Raising a lower bound one operator at a time: 8 electrons in 5 orbitals of selenium dioxide

Selenium dioxide (O₂Se, SMILES O=[Se]=O, with its heavy atoms numbered from the left). It lies in the yz plane. Bond lengths in Å: O1–Se, Se–O3 1.57. We keep 8 electrons in 5 localized RHF/def2-SVP orbitals, and freeze the other 42. Filled in the mean field: 1 = sp(Se), 2 = p(O3), 3 = πx(O1–Se), 4 = πx(Se–O3). Empty: 5 = πx*(O1–Se–O3).

Let a_p and b_p remove an up and a down electron from orbital p, and E_pq = a_p†a_q + b_p†b_q. Then H = Σ h_pq E_pq + ½ Σ (pq|rs) (E_pq E_rs − δ_qr E_ps) is defined by these rounded integrals, with h_pq = h_qp and (pq|rs) = (qp|rs) = (rs|pq). Any others are set to zero. That can drop small repulsion integrals, apart from their mean field, which we add to h. With that and the rounding, this H is only a model of the active space. Energies are in millihartree.
h11 = −3018, h22 = −3405, h33 = −2656, h44 = −3325, h55 = −2717, h12 = −53, h34 = −25, h35 = 128, h45 = −261
(11|11) = 557, (11|22) = 271, (11|33) = 299, (11|44) = 299, (11|55) = 367, (22|22) = 720, (22|33) = 233, (22|44) = 582, (22|55) = 367, (33|33) = 582, (33|44) = 248, (33|55) = 384, (44|44) = 582, (44|55) = 384, (55|55) = 394
(12|12) = 4, (13|13) = 15, (14|14) = 15, (15|15) = 55, (24|24) = 28, (25|25) = 9, (34|34) = 12, (35|35) = 105, (45|45) = 105
(11|12) = −3, (11|34) = 28, (11|35) = −58, (11|45) = −58, (22|12) = 11, (22|34) = −26, (22|35) = −46, (22|45) = 157, (33|12) = −8, (33|34) = −18, (33|35) = 134, (33|45) = −53, (44|12) = 9, (44|34) = −18, (44|35) = −53, (44|45) = 134, (55|35) = 5, (55|45) = 5
(12|45) = 3, (13|14) = 13, (13|15) = −27, (13|23) = −2, (13|25) = 2, (14|15) = −27, (14|25) = 2, (15|23) = 3, (15|25) = −4, (23|24) = −3, (23|25) = −2, (24|25) = 14, (34|35) = −24, (34|45) = −24, (35|45) = −13

E₀ is the lowest energy of this finite-basis H for N↑ = 4 up and N↓ = 4 down electrons. Write u_p = a_p†a_p and d_p = b_p†b_p for the occupations. ⟨H⟩ is linear in the moments, the expectation values of normal-ordered products, which make up the reduced density matrices (RDMs). As H is real, we can take the state to be real, so that a product and its adjoint have the same moment. We also average every state over exchanging up and down, so that ⟨d1⟩ = ⟨u1⟩ and so on. Minimizing ⟨H⟩ over all values of the moments that meet a chosen set of necessary conditions is a semidefinite program, and gives a lower bound (the variational 2-RDM method, or bootstrap).

The N-representability conditions that we impose are:
- Sum rules: ⟨(N↑ − 4)X⟩ = ⟨(N↓ − 4)X⟩ = 0, where X is 1, a_p†a_q or b_p†b_q.
- Box bounds: a product of occupations has a moment between 0 and 1, and any other moment is within ±0.5.
- ⟨A†A⟩ ≥ 0 for each single operator A that is a product of one or two creators or annihilators.
- The square O†O has ⟨O†O⟩ ≥ 0 for every real combination O of the operators in a chosen basis, so that their moment matrix ⟨A†B⟩ is positive semidefinite. It has a block for each way of changing N↑ and N↓, up to exchanging them: a†a (with b†b and 1), a†b, aa, ba, a†a†, a†b†, a and a†. Complete blocks give the P (pair), Q (hole pair) and G (particle–hole) conditions. With only two holes, Q alone would already be exact.

This H is small enough to diagonalize, so we do that first. To make a trial state, we take the main kets of the exact lowest state, and optimize and round their amplitudes. This trial state, which we don't normalize, gives an upper bound. In its kets, pq creates the singlet pair a_p†b_q† + a_q†b_p†, and pp creates a_p†b_p†.
ψ = 100|11 22 33 44⟩ − 15|11 22 33 55⟩ − 15|11 22 44 55⟩ − 7|11 22 34 55⟩ − 5|11 22 33 45⟩ − 5|11 22 35 44⟩ − 4|22 33 44 55⟩
Its energy is U ≈ −14822.334, and its correlation energy, counted from its first ket, is 35. The orbitals hold 2.00, 2.00, 1.94, 1.94 and 0.12 electrons. By the gap we mean U minus the lower bound, and by a gain or loss a rise or fall of the lower bound. We also solve with complete blocks beforehand, and use that bound and E₀ to judge our progress and decide when to stop.

We start from 60 operators, and add 13 by a quick search that, after each solve, takes the candidate with the highest estimated gain per operator. That gives this basis:
Complete blocks: a, a†
Block a†a: 1, u1, a1†a3, u2, a2†a5, a3†a1, u3, a4†a3, u4, a4†a5, a5†a4, u5, d1, b1†b3, b2†b1, d2, b3†b1, d3, b3†b5, d4, b4†b5, b5†b4, d5
Block a†b: a1†b1, a1†b2, a1†b3, a2†b2, a3†b1, a3†b3, a4†b3, a4†b4, a4†b5, a5†b4, a5†b5
Block aa: a3a1, a5a4
Block ba: b1a1, b3a1, b2a2, b1a3, b3a3, b4a4, b5a4, b4a5, b5a5
Block a†a†: a1†a2†, a1†a3†, a4†a5†
Block a†b†: all but a1†b2†, a2†b3†, a2†b4†, a3†b2†, a3†b4†, a4†b1†, a4†b2†, a5†b1†, a5†b2† and a5†b3†
The bound is then −14835.16.

At each step we look for single operators or small groups that would rule out the current minimizer, and shortlist them, mainly by cheap estimates that use ψ. We try each candidate by solving again, and keep the one that raises the bound most per operator. Those that we show or work through are picked afterwards: the winner, and a sample that favours large gains and violations. Choices are made before rounding, and ties or very near ties are broken arbitrarily. Gains, losses and computed bounds follow from the rounded gaps, so a very small gain or loss shows as zero. Moments, matrix entries, weights and other diagnostics are each rounded from unrounded values, so they can disagree in the last digits, or show as zero when small. Numbers are computed in floating point unless they are called proved. Proved bounds are rounded outwards, and the windows between them come from the printed numbers, as do percentages. By the minimizer we mean the optimal moments, taken near their analytic centre if they aren't unique.

The dual solution is a certificate: it writes ⟨H⟩ as the bound plus nonnegative terms, such as weighted squares. A term's slack is its value in ψ, so the slacks add up to the gap and show where the bound, or ψ, falls short. In a tight certificate, an operator's square can therefore have a large weight only if the operator nearly annihilates ψ. A certificate's split into squares isn't unique, so squares that we quote in different places can come from different splits. In tables, O combines the new operators, and perhaps some already in the basis, so that its square has a negative average at the minimizer.

Step 1. The gap is 12.83. We try 29 candidates, and show 7.
Terms with most slack, taking at most one from each block: the square of u3 + 0.9 u1 + 0.63 u5 − 3.06 + … with weight 465 has 4.0; 8.0(0.5 − ⟨a2†b3†b2a5⟩) has 4.0; the square of a3†b3† − 0.41 a4†b3† + 0.31 a5†b5† + 0.29 a2†b2† + … with weight 195 has 1.7.
add | O | ⟨O†O⟩ | in ψ | gain
b2†b3 | a2†a5 − b2†b3 | −0.94 | 0 | 4.29
a3†b5 | a2†b2 + a3†b5 | −0.92 | 0.026 | 4.25
a5†b3 | a2†b2 + 0.5 a5†b3 | −0.26 | 0.24 | 7.57
b3a2, b2a5 | b2a5 − 0.5 b3a2 | −0.14 | 0.30 | 1.16
b5a2, b2a3 | b5a2 − 0.5 b2a3 | −0.14 | 0.30 | 1.16
a2†b3† | a1†b3† − a2†b3† | −0.041 | 0 | 4.09
a3†b2† | a2†b5† − a3†b2† | −1.0 | 0 | 4.90
We keep a5†b3, which moves an electron from πx(O1–Se) to πx*(O1–Se–O3) and flips its spin. The new certificate has a5†b3 in the square of a3†b3 − 0.59 a5†b5 − 0.5 a4†b5 − 0.17 a2†b2 − 0.16 a5†b3 + …, with weight 146, and its cross terms with a5†b3 supply all of the coefficient −8 of ⟨a2†b3†b2a5⟩ in ⟨H⟩.

If a square averages to −v at the minimizer, forcing it up to zero should raise the bound by about kv²/2, where k is its stiffness. A new operator often gains more than that, since it allows other squares too. One extra solve gives the stiffness of every square: 1/k = gᵀ(∇²Φ)⁻¹g, where g is the gradient of that average with respect to the independent moments, and Φ = −μ Σ log det is the interior-point solver's barrier, summed over the blocks and scalar inequalities, at the central path's point with μ = gap/200. These estimates can be a poor guide, so we leave them out at steps where box bounds account for much of the gap, and out of a step's table, or its set of worked examples, if that has an estimate far above the gap.

Step 2. The gap is 5.26. We try 30 candidates, and show 10.
Slack in each block or other part of the certificate, leaving out any that rounds to zero: a†a 3.5, a†b 1.0, a†b† 0.8.
The minimizer has ⟨a2†b3†b2a5⟩ = 0.11 (0.00 in ψ; coefficient −8 in ⟨H⟩, counting every term with this moment), ⟨u2⟩ = 0.98, ⟨u3⟩ = 0.96, ⟨u5⟩ = 0.09, ⟨u2d3⟩ = 0.95 and ⟨u2d5⟩ = 0.09. For O = a3†b2† − 0.9 a2†b5†,
⟨O†O⟩ = [1 − ⟨u2⟩ − ⟨u3⟩ + ⟨u2d3⟩] + 0.81[1 − ⟨u2⟩ − ⟨u5⟩ + ⟨u2d5⟩] − 1.8⟨a2†b3†b2a5⟩ = 0.010 + 0.016 − 0.198 = −0.172, against 0 in ψ.
Adding a3†b2† would give the enlarged matrix the lowest eigenvalue −0.10, whose eigenvector's square has stiffness 310, which suggests a gain of 1.6. It gains 1.61.
Other candidates:
add | lowest eigenvector of the enlarged matrix | eigenvalue −v | eigenvector's square in ψ | k | kv²/2 | gain
a1†a4 | 0.7 a1†a4 + 0.6 a2†a5 + 0.3 b3†b1 − 0.08 a3†a1 + … | −0.013 | 0.0029 | 390 | 0.03 | 0.05
a2†a3 | 0.9 a1†a3 + 0.5 a2†a3 − 0.2 b1†b3 − 0.1 b3†b1 + … | −0.0048 | 0.00034 | 9100 | 0.10 | 0.19
a5†a3 | 0.8 b3†b5 − 0.4 u2 + 0.3 u5 + 0.2 a5†a3 + … | −0.015 | 0.0009 | 330 | 0.04 | 2.55
b2†b3 | 0.7 a2†a5 − 0.7 b2†b3 + 0.1 b3†b1 − 0.08 b1†b3 + … | −0.094 | 0.0006 | 470 | 2.1 | 1.18
b4†b1 | 0.7 a2†a5 + 0.5 b3†b1 + 0.3 b4†b1 + 0.2 a1†a3 + … | −0.0035 | 0.0063 | 3400 | 0.02 | 0.04
a3†b5 | 0.7 a3†b5 + 0.7 a2†b2 − 0.2 a5†b5 + 0.05 a5†b4 + … | −0.087 | 0.0050 | 500 | 1.9 | 2.94
a2†a5† | 0.7 a1†a3† + 0.7 a2†a5† | −0.0093 | 0 | 8000 | 0.35 | 0.35
a2†b3† | 0.7 a2†b3† − 0.4 a1†b3† − 0.4 a2†b5† + 0.3 a1†b4† + … | −0.021 | 0 | 1700 | 0.37 | 2.54
a2†b3†, a5†b2† | 0.7 a2†b3† − 0.7 a5†b2† − 0.1 a2†b5† − 0.09 a1†b3† + … | −0.10 | 0 | 180 | 0.90 | 3.40
We keep a3†b5, which moves an electron from πx*(O1–Se–O3) to πx(O1–Se) and flips its spin. To see why a3†b5 and a5†b3 go together, note that a3†b5|11 22 44 55⟩ = −a5†b3|11 22 33 44⟩. These kets have amplitudes −15 and 100 in ψ, so they cancel in a3†b5 − 0.15 a5†b3. Its square averages to 0.0046 in ψ, against 0.026 for a3†b5 alone. The new certificate has a3†b5 in the square of a3†b5 + 0.92 a1†b1 + 0.91 a3†b3 − 0.24 a5†b3 + …, with weight 92, and its cross terms with a3†b5 supply 168 of the coefficient 512 of ⟨a3†a5⟩ in ⟨H⟩.

Step 3. The gap is 2.320. We try 29 candidates.
Slack by part: a†a 1.88, a†b 0.15, a†b† 0.29.
Terms with most slack: the square of u3 + 0.78 u1 − 0.72 b4†b5 − 3.82 + … with weight 327 has 1.3; the square of a3†b3† + 0.77 a2†b2† + 0.71 a3†b5† − 0.66 a2†b1† + … with weight 159 has 0.29.
As a check, we then solve for each operator not yet in block a†a, with these gains: a1†a2 → 0.556; a1†a4 → 0.044; a1†a5 → 0.096; a2†a1 → 0.108; a2†a3 → 0.212; a2†a4 → 0.000; a3†a2 → 0.002; a3†a4 → 0.063; a3†a5 → 0.048; a4†a1 → 0.007; a4†a2 → 0.000; a5†a1 → 0.001; a5†a2 → 0.001; a5†a3 → 0.706; b1†b2 → 0.696; b1†b4 → 0.001; b1†b5 → 0.111; b2†b3 → 0.208; b2†b4 → 0.000; b2†b5 → 0.032; b3†b2 → 0.008; b3†b4 → 0.074; b4†b1 → 0.025; b4†b2 → 0.000; b4†b3 → 0.013; b5†b1 → 0.009; b5†b2 → 0.011; b5†b3 → 0.444.
And for each not yet in block a†a†: a1†a4† → 0.017; a1†a5† → 0.154; a2†a3† → 0.292; a2†a4† → 0.000; a2†a5† → 0.020; a3†a4† → 0.008; a3†a5† → 0.027.
And for each not yet in block a†b†: a1†b2† → 0.112; a2†b3† → 0.537; a2†b4† → 0.913; a3†b2† → 0.467; a3†b4† → 0.182; a4†b1† → 0.031; a4†b2† → 0.119; a5†b1† → 0.057; a5†b2† → 0.039; a5†b3† → 0.574.
The best of these is also the best of our candidates. We keep a2†b4†, which puts a pair into p(O3) and πx(Se–O3). Since a2†b4† puts an electron into the nearly full p(O3), it nearly annihilates ψ, and its square averages to about 0 there. The new certificate has a2†b4† in the square of a2†b4† + 0.13 a2†b5† + 0.08 a1†b4† + …, with weight 602, and its cross terms with a2†b4† supply −157 of the coefficient −1044 of ⟨a4†a5⟩ in ⟨H⟩.

Step 4. The gap is 1.407. We try 30 candidates, and show 7.
The minimizer has ⟨a3†a5⟩ = −0.039 (−0.043 in ψ; coefficient 512 in ⟨H⟩) and ⟨u1u5⟩ = 0.061 (0.056 in ψ). For A = b1†b3, B = b1†b5 and C = a3†a1,
⟨A†A⟩ = ⟨u3⟩ − ⟨u1u3⟩ = 0.0020
⟨A†B⟩ = ⟨a3†a5⟩ − ⟨u1a3†a5⟩ = 0.0021, ⟨B†B⟩ = ⟨u5⟩ − ⟨u1u5⟩ = 0.0020
⟨A†C⟩ = ⟨a1†b1†b3a3⟩ = 0.0061, ⟨B†C⟩ = ⟨a1†b1†b5a3⟩ = −0.0018, ⟨C†C⟩ = ⟨u1⟩ − ⟨u1u3⟩ = 0.029
So O = A − 0.8B − 0.2C has ⟨O†O⟩ = −0.0019, against 0.00073 in ψ.
Adding b1†b5 would give eigenvalue −0.0017 and stiffness 28000, so we expect 0.040. It gains 0.090.
Other candidates:
add | eigenvector | −v | in ψ | k | kv²/2 | gain
a1†a5 | 0.8 a1†a3 − 0.6 a1†a5 + 0.2 a2†a5 − 0.1 b3†b1 + … | −0.0013 | 0.00052 | 50000 | 0.042 | 0.083
a3†a4 | 0.6 b2†b1 − 0.3 u4 − 0.3 d3 − 0.3 a3†a4 + … | −0.00094 | 0.00095 | 160000 | 0.071 | 0.116
a5†a3 | 0.6 b3†b5 − 0.5 b2†b1 − 0.4 b4†b5 + 0.1 a5†a3 + … | −0.0060 | 0.00031 | 3.3 | <0.001 | 0.579
b5†b3 | 0.7 a4†a5 + 0.5 u2 − 0.3 u3 − 0.06 b5†b3 + … | −0.0018 | 0.00034 | 150000 | 0.24 | 0.477
a2†b1 | 0.7 a4†b5 − 0.7 a2†b1 − 0.1 a5†b4 − 0.09 a5†b5 + … | −0.010 | <0.0001 | 77 | 0.004 | 0.012
a5†b2† | 0.7 a1†b4† + 0.7 a5†b2† − 0.08 a1†b5† + 0.07 a2†b4† + … | −0.011 | 0 | 150 | 0.009 | 0.052
We keep a5†a3, which moves an electron from πx(O1–Se) to πx*(O1–Se–O3).

Step 5. The gap is 0.828. We try 28 candidates, and show 9.
Terms with most slack: the square of u1 − 0.93 b4†b5 + 0.83 d4 − 4.4 + … with weight 299 has 0.36; the square of a2†b2† − 0.87 a2†b1† + 0.68 a1†b1† + 0.31 a3†b3† + … with weight 150 has 0.18.
The minimizer has ⟨a1†b5†b3a2⟩ = −0.026 (0.000 in ψ; coefficient 0 in ⟨H⟩), ⟨u1⟩ = 0.998, ⟨u2⟩ = 0.998, ⟨u3⟩ = 0.972, ⟨u5⟩ = 0.061, ⟨u1d5⟩ = 0.059 and ⟨u2d3⟩ = 0.970. For O = a1†b5† + a2†b3†,
⟨O†O⟩ = [1 − ⟨u1⟩ − ⟨u5⟩ + ⟨u1d5⟩] + [1 − ⟨u2⟩ − ⟨u3⟩ + ⟨u2d3⟩] + 2⟨a1†b5†b3a2⟩ = 0.000 + 0.000 − 0.052 = −0.052, against 0 in ψ.
Adding a2†b3† would give eigenvalue −0.026 and stiffness 190, so we expect 0.064. It gains 0.084.
Other candidates:
add | eigenvector | −v | in ψ | k | kv²/2 | gain
a2†a4, b1†b5 | 0.7 b1†b5 + 0.7 a2†a4 − 0.2 a2†a5 + 0.06 a3†a1 + … | −0.011 | 0.0007 | 4.8 | <0.001 | 0.042
a3†a4 | 0.6 b2†b1 − 0.4 d3 − 0.3 u4 − 0.3 a3†a4 + … | −0.0010 | 0.00080 | 310000 | 0.16 | 0.129
a2†b1 | 0.7 a4†b5 − 0.7 a2†b1 − 0.1 a5†b5 − 0.1 a5†b4 + … | −0.011 | <0.0001 | 47 | 0.003 | 0.021
a2†b5 | 0.7 a2†b5 − 0.7 a1†b3 − 0.07 a3†b1 | −0.025 | 0.0003 | 190 | 0.059 | 0.054
a1†a4† | 0.7 a1†a3† + 0.7 a1†a4† | −0.0016 | 0 | 120000 | 0.15 | 0.118
a4†b1† | 0.7 a4†b1† + 0.7 a2†b5† + 0.1 a2†b4† + … | −0.012 | 0 | 180 | 0.013 | 0.028
a5†b2† | 0.7 a1†b4† + 0.7 a5†b2† − 0.1 a1†b5† + 0.07 a2†b4† + … | −0.012 | 0 | 180 | 0.013 | 0.072
a5†b3† | 0.7 a5†b3† + 0.7 a2†b1† − 0.2 a4†b3† + 0.1 a3†b5† + … | −0.0078 | 0.00003 | 4800 | 0.15 | 0.321
We keep a5†b3†, which puts a pair into πx(O1–Se) and πx*(O1–Se–O3). Since a5†b3† puts an electron into the nearly full πx(O1–Se), it nearly annihilates ψ, and its square averages to only 0.0023 there. The new certificate has a5†b3† in the square of a5†b3† + 0.6 a3†b3† − 0.57 a4†b3† + 0.33 a3†b5† + …, with weight 277, and its cross terms with a5†b3† supply 332 of the coefficient 536 of ⟨d3a3†a5⟩ in ⟨H⟩.

Step 6. The gap is 0.507. We try 27 candidates, and show 6.
Slack by part: a†a 0.28, a†b 0.11, a†b† 0.12.
The minimizer has ⟨a1†b5†b2a4⟩ = −0.0014 (0.0000 in ψ; coefficient 8 in ⟨H⟩). For A = a1†b5† and B = a4†b2†,
⟨A†A⟩ = 1 − ⟨u1⟩ − ⟨u5⟩ + ⟨u1d5⟩ = 0
⟨A†B⟩ = ⟨a1†b5†b2a4⟩ = −0.0014, ⟨B†B⟩ = 1 − ⟨u2⟩ − ⟨u4⟩ + ⟨u2d4⟩ = 0.0000
So O = A + B has ⟨O†O⟩ = −0.0028, against 0 in ψ.
Adding a4†b2† would give eigenvalue −0.0018 and stiffness 15000, so we expect 0.024. It gains 0.049.
Other candidates:
add | eigenvector | −v | in ψ | k | kv²/2 | gain
a1†a5, b2†b4 | 0.7 b2†b4 + 0.7 a1†a5 + 0.04 b3†b1 + 0.03 a2†a5 + … | −0.011 | 0.0007 | 4.7 | <0.001 | 0.013
b3†b4 | 0.5 b3†b4 − 0.4 a4†a3 − 0.3 d2 + 0.3 d1 + … | −0.0022 | 0.00006 | 0.18 | <0.001 | 0.201
a2†b5 | 0.7 a2†b5 − 0.7 a1†b3 − 0.09 a3†b1 | −0.013 | 0.0003 | 310 | 0.026 | 0.027
a1†a4† | 0.7 a1†a3† + 0.7 a1†a4† | −0.0017 | 0 | 200000 | 0.29 | 0.196
a2†b3† | 0.7 a1†b5† + 0.7 a2†b3† + … | −0.014 | 0 | 310 | 0.030 | 0.057
We keep b3†b4, which moves an electron from πx(Se–O3) to πx(O1–Se). The new certificate has b3†b4 in the square of d1 + 0.87 d4 + 0.4 b3†b4 − 1.88 + …, with weight 144.

With 6 operators added, the bound is −14822.640 and the gap is 0.306. We stop here, because little is left to gain in this way.

To judge what completing one block would gain, we can add up kv²/2 over the negative eigenvectors that it would have at the last minimizer:
block | lowest eigenvalue | Σ kv²/2 | gain
a†a | −0.013 | 0.001 | 0.175
a†b | −0.012 | 0.004 | 0.074
aa | 0.0093 | 0 | 0.000
ba | 0.0018 | 0 | 0.000
a†a† | −0.0041 | <0.001 | 0.170
a†b† | −0.014 | 0.043 | 0.102
Completing every block, which gives all of P, Q and G, would leave a gap of 0.130. Adding the T1 and T2 conditions as well, ⟨O†O + OO†⟩ ≥ 0 for every cubic O, would leave 0.130.

To see which of the first 5 choices still matter, we take each out of the final basis in turn:
operators | gain when added | loss if removed now
a5†b3 | 7.57 | 0.161
a3†b5 | 2.94 | 0.406
a2†b4† | 0.913 | 0.413
a5†a3 | 0.579 | 0.579
a5†b3† | 0.321 | 0.428

Call an orbital full if it holds over 1.5 electrons in ψ, empty if under 0.5, and otherwise half-full. This is what the bound loses when a whole class of operators is taken out of the basis, leaving aside the constant and any linear operators:
takes electrons from | puts them into | operators | loss
full | full | 23 | 816
empty | full | 6 | 130.0
full | empty | 5 | 7.55
empty | empty | 3 | 72.0
full, full | – | 7 | 0.000
empty, full | – | 3 | 0.000
empty, empty | – | 1 | 0.000
– | full, full | 12 | 243.7
– | empty, full | 7 | 137.7
– | empty, empty | 1 | 38.3

The sum-of-squares certificate for the conditions that we chose, rounded to rational numbers and verified in exact arithmetic, proves E₀ ≥ −14822.640. These are some of its main squares:
weight | operator | slack
1102 | a1†b1† − 0.12 a2†b1† + 0.05 a5†b5† − 0.03 a5†b3† + … | 0.007
612 | a3†b3† + 0.35 a3†b5† + 0.22 a5†b3† + 0.15 a4†b3† + … | <0.0001
365 | d1 + 0.91 d3 + 0.89 d4 − 2.45 + … | 0.021
309 | a4†b4† + 0.31 a4†b5† + 0.27 a5†b4† − 0.18 a5†b3† + … | 0.001
114 | a3†b5 − 0.4 a5†b5 + 0.19 a1†b2 − 0.17 a5†b3 + … | 0.009
93 | a4†b5 + 0.37 a3†b3 − 0.37 a2†b2 + 0.3 a4†b3 + … | 0.003
Note that a1†b1†|22 33 44 55⟩ = a5†b5†|11 22 33 44⟩. These kets have amplitudes −4 and 100 in ψ, so they cancel in a1†b1† + 0.04 a5†b5†. Its square averages to 0 in ψ, against 0.0015 for a1†b1† alone.

With the trial state, we have proved −14822.640 ≤ E₀ ≤ −14822.333, a window of 0.307, or 0.88% of ψ's correlation energy. Our earlier diagonalization gave E₀ ≈ −14822.464, so the lower bound is off by 0.176 and the upper by 0.131.